Ground-state energy of soft matter in 4 dimensions with the double-Gaussian potential exp(−2.5r²) − 0.5 exp(−5r²)

Identical classical particles lie in 4 dimensions at mean density 1, with the pair energy v(r) = exp(−2.5r²) − 0.5 exp(−5r²). They may coincide. Bound e₀, the infimum of the energy per particle e over all periodic configurations, with any cell and any number of particles in it.

Bounds are rounded outwards (lower ones down, upper ones up). Unless stated otherwise, gaps come from the printed bounds.

Poisson summation gives, for any smooth and rapidly falling radial h,
e = [ĥ(0) − h(0)]/2 + ½ Σ n (v − h)(r) + ½ Σ m ĥ(k),
where n is the mean number of partners at distance r, m ≥ 0 is the Bragg intensity at |k| > 0 (1 for each reciprocal vector of a lattice), and transforms use exp(−2πik·x). The first term is Cohn and Kumar's bound if h ≤ v and ĥ ≥ 0. Numerically v̂(0) = 1.3817, and v̂ dips to −0.0062 at k = 1.19, so h = v isn't allowed. The D₄ crystal has its first Bragg shell at 1.189, and putting that at the dip would take (1.189/1.19)⁴ = 1.0 particles per site.

The best trial crystal from a wider scan, and four of its rivals, with each pair on a site costing v(0) = 0.5. Both v and e use the unrounded r, and e covers all shells, with the tail bounded.
crystal | per site | first three r (n) on other sites | v(r) | e, at most
D₄ | 1 | 1.189 (24), 1.682 (24), 2.06 (96) | 0.0287, 0.000849, 2.48×10⁻⁵ | 0.35601
A₄* | 1 | 1.094 (10), 1.34 (20), 1.729 (20) | 0.0490, 0.0112, 0.000566 | 0.3637
A₄ | 1 | 1.156 (20), 1.636 (30), 2.003 (60) | 0.0347, 0.00125, 4.40×10⁻⁵ | 0.3669
D₄ | 2 | 1.414 (48), 2 (48), 2.449 (192) | 0.00672, 4.54×10⁻⁵, 3.06×10⁻⁷ | 0.4123
A₄ | 2 | 1.375 (40), 1.945 (60), 2.382 (120) | 0.00880, 7.81×10⁻⁵, 6.90×10⁻⁷ | 0.4284

A certificate of degree 3. With x = πr² and y = πk², the transform takes x, x², x³ times e⁻ˣ to 2 − y, 6 − 6y + y², 24 − 36y + 12y² − y³ times e⁻ʸ. So
h = (0.4997 + 0.1387x + 0.08854x² − 0.005327x³) e⁻ˣ has
ĥ = (1.180492 − 0.478168y + 0.024616y² + 0.005327y³) e⁻ʸ.
Interval arithmetic proves h ≤ v and ĥ ≥ 0. It's nearly tight at r = 0 (v = 0.5000, h = 0.4997), r = 1.32 (v = 0.01275, h = 0.01274) and k = 1.16 (ĥ = 2.1×10⁻⁵). With ĥ(0) = 1.1805 it gives e₀ ≥ 0.340.

Higher degrees, verified in the same way, with the best of five widths. Gaps are relative to the correlation energy, 0.3349, by which the upper bound undercuts the 0.6909 of uncorrelated particles. The shells (uncertified) are the first with a weight over 0.001 in the relaxed optimum, the cheapest n, m ≥ 0 that obey Poisson's formula to that degree. No configuration need have them.
degree | x/πr² | r (n) | k (m) | lower bound | gap | seconds (for that width)
3 | 1 | 0 (0.3), 1.324 (42.7) | 1.156 (31.7) | 0.3407 | 4.6% | 0.05
7 | 1 | 0 (0.2), 1.264 (32.5), 2.046 (133) | 1.153 (27), 1.858 (105) | 0.34849 | 2.2% | 0.07
15 | 1 | 0 (0.19), 1.257 (31.4), 1.977 (92.5) | 1.153 (26.5), 1.814 (77.7) | 0.34938 | 2.0% | 0.08
27 | 1 | 0 (0.19), 1.257 (31.4), 1.973 (89.9) | 1.153 (26.4), 1.811 (75.8) | 0.34942 | 2.0% | 0.1
41 | 1.5 | 0 (0.19), 1.257 (31.4), 1.973 (89.9) | 1.153 (26.4), 1.811 (75.7) | 0.34942 | 2.0% | 0.2
So 0.34942 ≤ e₀ ≤ 0.35601.

The gap, from unrounded values, shell by shell in the best trial state:
shell | n or m | share of gap
r = 1.189 | 24 | 41.0%
r = 1.682 | 24 | 34.5%
r = 2.06 | 96 | 1.9%
k = 1.189 | 24 | 12.7%
k = 1.682 | 24 | 7.1%
k = 2.06 | 96 | 2.1%
Farther shells supply 0.7%.

The last h also proves e₀ ≥ 0.59942ρ − 0.25 at every density ρ.